The minimal polynomial of four Pauli strings on two qubits

Each site has a spin ½ with Pauli matrices X, Y, Z, and a string is a product of these. Without writing a matrix, find the lowest eigenvalue E₀ of
  (a) H = X₁X₂ − 2Z₁X₂ + 2Y₁X₂ + 2Y₁Z₂
  (b) H = X₁X₂ − Z₁X₂ − Y₁X₂ + Y₁Z₂
  (c) H = X₁X₂ + 2Z₁X₂ + Y₁X₂ + Y₁Z₂
  (d) H = 3X₁X₂ − 2Z₁X₂ + Y₁X₂ − 3Y₁Z₂

Bounds are rounded outwards (lower ones down, upper ones up). Percentages come from the rounded numbers as printed, and are rounded up.

(a) In H², only commuting pairs leave cross terms:
  2(X₁X₂)(2Y₁Z₂) = 4Z₁Y₂
  2(−2Z₁X₂)(2Y₁Z₂) = 8X₁Y₂
Multiplying on,
  H² = 13 + 4Z₁Y₂ + 8X₁Y₂
  H³ = 21X₁X₂ − 42Z₁X₂ + 26Y₁X₂ + 46Y₁Z₂ − 8X₁Z₂ + 16Z₁Z₂
  H⁴ = 249 + 104Z₁Y₂ + 208X₁Y₂

Try H⁴ = a + bH + cH² + dH³. Four of the coefficients require
  Z₁Y₂: 4c = 104
  X₁Z₂: −8d = 0
  constant: a + 13c = 249
  X₁X₂: b + 21d = 0
The only solution is a = −89, b = 0, c = 26, d = 0, and it fits every string. No lower degree works, so the eigenvalues are exactly the roots of x⁴ − 26x² + 89. The largest x² is 13 + 4√5 ≈ 21.9443, so E₀ = −√(13 + 4√5).

For comparison, take the state (unnormalized, with Z = 1 on ↑):
  (1 + 5i)|↑↑⟩ + (−2 + 7i)|↑↓⟩ + 7|↓↑⟩ + (−4 − 2i)|↓↓⟩ on sites 1 and 2, with ⟨X₁X₂⟩ = −14/37, ⟨Y₁X₂⟩ = −31/74, ⟨Y₁Z₂⟩ = −67/74, ⟨Z₁X₂⟩ = 61/74
This gives ⟨H⟩ = −14/37 − 2·(61/74) + 2·(−31/74) + 2·(−67/74) = −173/37 ≤ −4.6756. So −4.6845 ≤ E₀ ≤ −4.6844, and that state misses at most 0.19% of E₀.

(b) The cross terms are
  2(X₁X₂)(Y₁Z₂) = 2Z₁Y₂
  2(−Z₁X₂)(Y₁Z₂) = 2X₁Y₂
Multiplying on,
  H² = 4 + 2Z₁Y₂ + 2X₁Y₂
  H³ = 6X₁X₂ − 6Z₁X₂ − 4Y₁X₂ + 8Y₁Z₂ + 2X₁Z₂ − 2Z₁Z₂
  H⁴ = 24 + 16Z₁Y₂ + 16X₁Y₂

Try H⁴ = a + bH + cH² + dH³. Four of the coefficients require
  Z₁Y₂: 2c = 16
  X₁Z₂: 2d = 0
  constant: a + 4c = 24
  X₁X₂: b + 6d = 0
The only solution is a = −8, b = 0, c = 8, d = 0, which fits every string and gives x⁴ − 8x² + 8. The largest x² is 4 + 2√2 ≈ 6.8284, so E₀ = −√(4 + 2√2).

For comparison, take the state:
  6|↑↑⟩ + (3 + 3i)|↑↓⟩ + (−1 − 4i)|↓↑⟩ + (−3 + 5i)|↓↓⟩ on sites 1 and 2, with ⟨X₁X₂⟩ = −22/35, ⟨Y₁X₂⟩ = 2/5, ⟨Y₁Z₂⟩ = −32/35, ⟨Z₁X₂⟩ = 2/3
This gives ⟨H⟩ = −22/35 − 2/3 − 2/5 − 32/35 = −274/105 ≤ −2.6095. So −2.6132 ≤ E₀ ≤ −2.6131, and that state misses at most 0.15% of E₀.

(c) The cross terms are
  2(X₁X₂)(Y₁Z₂) = 2Z₁Y₂
  2(2Z₁X₂)(Y₁Z₂) = −4X₁Y₂
Multiplying on,
  H² = 7 + 2Z₁Y₂ − 4X₁Y₂
  H³ = 9X₁X₂ + 18Z₁X₂ + 7Y₁X₂ + 17Y₁Z₂ − 2X₁Z₂ − 4Z₁Z₂
  H⁴ = 69 + 28Z₁Y₂ − 56X₁Y₂

Try H⁴ = a + bH + cH² + dH³. Four of the coefficients require
  Z₁Y₂: 2c = 28
  X₁Z₂: −2d = 0
  constant: a + 7c = 69
  X₁X₂: b + 9d = 0
The only solution is a = −29, b = 0, c = 14, d = 0, which fits every string and gives x⁴ − 14x² + 29. The largest x² is 7 + 2√5 ≈ 11.4721, so E₀ = −√(7 + 2√5).

For comparison, take the state:
  6|↑↑⟩ + (−4 + 2i)|↑↓⟩ + (1 − 5i)|↓↑⟩ + (−2 − 6i)|↓↓⟩ on sites 1 and 2, with ⟨X₁X₂⟩ = −26/61, ⟨Y₁X₂⟩ = −18/61, ⟨Y₁Z₂⟩ = −58/61, ⟨Z₁X₂⟩ = −52/61
This gives ⟨H⟩ = −26/61 + 2·(−52/61) − 18/61 − 58/61 = −206/61 ≤ −3.3770. So −3.3871 ≤ E₀ ≤ −3.387, and that state misses at most 0.30% of E₀.

(d) The cross terms are
  2(3X₁X₂)(−3Y₁Z₂) = −18Z₁Y₂
  2(−2Z₁X₂)(−3Y₁Z₂) = −12X₁Y₂
Multiplying on,
  H² = 23 − 18Z₁Y₂ − 12X₁Y₂
  H³ = 123X₁X₂ − 82Z₁X₂ + 23Y₁X₂ − 147Y₁Z₂ + 18X₁Z₂ − 12Z₁Z₂
  H⁴ = 997 − 828Z₁Y₂ − 552X₁Y₂

Try H⁴ = a + bH + cH² + dH³. Four of the coefficients require
  Z₁Y₂: −18c = −828
  X₁Z₂: 18d = 0
  constant: a + 23c = 997
  X₁X₂: 3b + 123d = 0
The only solution is a = −61, b = 0, c = 46, d = 0, which fits every string and gives x⁴ − 46x² + 61. The largest x² is 23 + 6√13 ≈ 44.6333, so E₀ = −√(23 + 6√13).

For comparison, take the state:
  7|↑↑⟩ + (4 − 5i)|↑↓⟩ + (−1 + 6i)|↓↑⟩ + (−5 − 5i)|↓↓⟩ on sites 1 and 2, with ⟨X₁X₂⟩ = −46/59, ⟨Y₁X₂⟩ = −32/177, ⟨Y₁Z₂⟩ = 58/59, ⟨Z₁X₂⟩ = 106/177
This gives ⟨H⟩ = 3·(−46/59) − 2·(106/177) − 32/177 − 3·(58/59) = −20/3 ≤ −6.6666. So −6.6809 ≤ E₀ ≤ −6.6808, and that state misses at most 0.22% of E₀.